Closed-form bounds for a C₂₃H₁₇ radical with four hexagons in the Hubbard model

The molecule is C₂₃H₁₇, with the SMILES [CH2]C=C(c1ccccc1)c1cccc2ccc3ccccc3c12. Its 23 carbons, numbered in that order, have one π orbital each, and the 26 bonds are 1–2–…–9, 10–11–…–23, 3–10, 4–9, 10–23, 14–23 and 17–22. The Hamiltonian is H = −t Σ hᵢⱼ + U Σ nᵢ↑nᵢ↓, where hᵢⱼ = Σσ (c†ᵢσ cⱼσ + h.c.) hops along a bond. Here t = 1 and U = 4, so energies are in units of t.

We bracket E₀, the lowest energy of this finite lattice model with 23 π electrons, from the bond graph and its spectrum. Working figures are rounded, while bounds come from interval arithmetic.

Bounds are rounded outwards (lower ones down, upper ones up), and working figures to the nearest. Gaps and percentages come from the printed bounds, and a percentage after “at least” is rounded down.

The graph is bipartite, with the 12 atoms 1, 3, 5, 7, 9, 11, 13, 15, 17, 19, 21 and 23 on one sublattice and 11 on the other, so by Lieb's theorem the ground state has spin 1/2. Its adjacency matrix A has one zero eigenvalue, and the others are ±x, where y = x² solves y¹¹ − 26y¹⁰ + 289y⁹ − … − 379 = 0. So x = 2.5012, 2.2187, 1.9633, 1.7022, 1.4471, 1.2960, 1.1275, 1 (twice), 0.7991 and 0.6213. Dropping the repulsion gives E₀ ≥ −2Σx ≥ −31.353.

At half filling the repulsion equals 2Σ(nᵢ − 1)². Give each atom all of its repulsion and half of each hop. Its d neighbours act as one orbital with hopping √d/2, so that star's lowest energy is 1 − √(1 + d). With one of degree 1, 15 of degree 2 and seven of degree 3, E₀ ≥ −0.4143 − 15×0.7321 − 7×1.0000 = −18.3958.

Langer and Mattis's bound splits H − 23 by spin, into two copies of Tσ + Σsᵢ(nᵢσ − ½), where Tσ is one spin's hopping and sᵢ = 2nᵢ,−σ − 1 = ±1 is conserved. With s the diagonal matrix of those signs, each is at least −½tr√(A² + 1 − (As + sA)). Changing sign on one sublattice reverses only the last term, so by concavity it can be dropped:
E₀ ≥ 23 − tr√(A² + 1) ≈ 23 − 2(2.6937 + 2.4336 + 2.2033 + 1.9742 + 1.7590 + 1.6370 + 1.5071 + 2×1.4142 + 1.2801 + 1.1773) − 1 = −16.9874, and the certified bound is E₀ ≥ −16.988.

For upper bounds, let the two spins fill the negative levels of −A with opposite staggered potentials ±Δ. At Δ = 1.5, with ω = √(x² + Δ²), each eigenvalue ±x contributes −x²/ω to the hopping energy and Δ/ω to the total staggered moment.

x | eigenvalues | ω | x²/ω | Δ/ω
2.5012 | 2 | 2.9165 | 2.1450 | 0.5143
2.2187 | 2 | 2.6782 | 1.8380 | 0.5601
1.9633 | 2 | 2.4707 | 1.5601 | 0.6071
1.7022 | 2 | 2.2688 | 1.2771 | 0.6611
1.4471 | 2 | 2.0843 | 1.0047 | 0.7197
1.2960 | 2 | 1.9823 | 0.8473 | 0.7567
1.1275 | 2 | 1.8765 | 0.6775 | 0.7994
1.0000 | 4 | 1.8028 | 0.5547 | 0.8320
0.7991 | 2 | 1.6996 | 0.3757 | 0.8826
0.6213 | 2 | 1.6236 | 0.2378 | 0.9239
0.0000 | 1 | 1.5000 | 0.0000 | 1.0000

The hopping energy is −22.1452, and the moment per atom is m = 0.74686. Each atom's double occupancy is (1 − mᵢ²)/4, and uneven moments only lower the total, so this spin-density wave's repulsion is at most 23(1 − m²) ≈ 10.1706, and E₀ ≤ −11.974. A self-consistent unrestricted determinant reaches −12.015, with |n↑ − n↓| = 0.87 (1), 0.77 (2, 5, 9, 11, 13, 15, 16, 18), 0.76 (6, 7, 8, 12, 19, 20, 21), 0.69 (3), 0.68 (4, 10, 23) and 0.67 (14, 17, 22) on the atoms in brackets.

A product of singlets puts the six-electron ground state on the hexagons {4, 5, 6, 7, 8, 9}, {10, 11, 12, 13, 14, 23} and {17, 18, 19, 20, 21, 22} (at most −3.6687 each) and the two-electron one on 2–3 and 15–16 (2 − √8 = −0.8284 each), and leaves one electron on atom 1. The other six bonds average to zero, so E₀ ≤ −12.662.

With the product of singlets, −16.988 ≤ E₀ ≤ −12.662, a gap of 34% of that state's binding energy from separate atoms. A matrix-product state of bond dimension 200 reaches −14.697, so at least 47% of that gap is on the upper side. Redoing the closed-form constructions at other U gives:

U | E₀ ≥ | ≤ spin-density wave | ≤ product of singlets | gap to the best of these
0.5 | −28.746 | −28.483 | −25.356 | 0.92%
1 | −26.416 | −25.619 | −22.926 | 3.1%
2 | −22.510 | −19.955 | −18.700 | 13%
8 | −10.973 | −6.354 | −7.088 | 55%
16 | −6.165 | −3.231 | −3.673 | 68%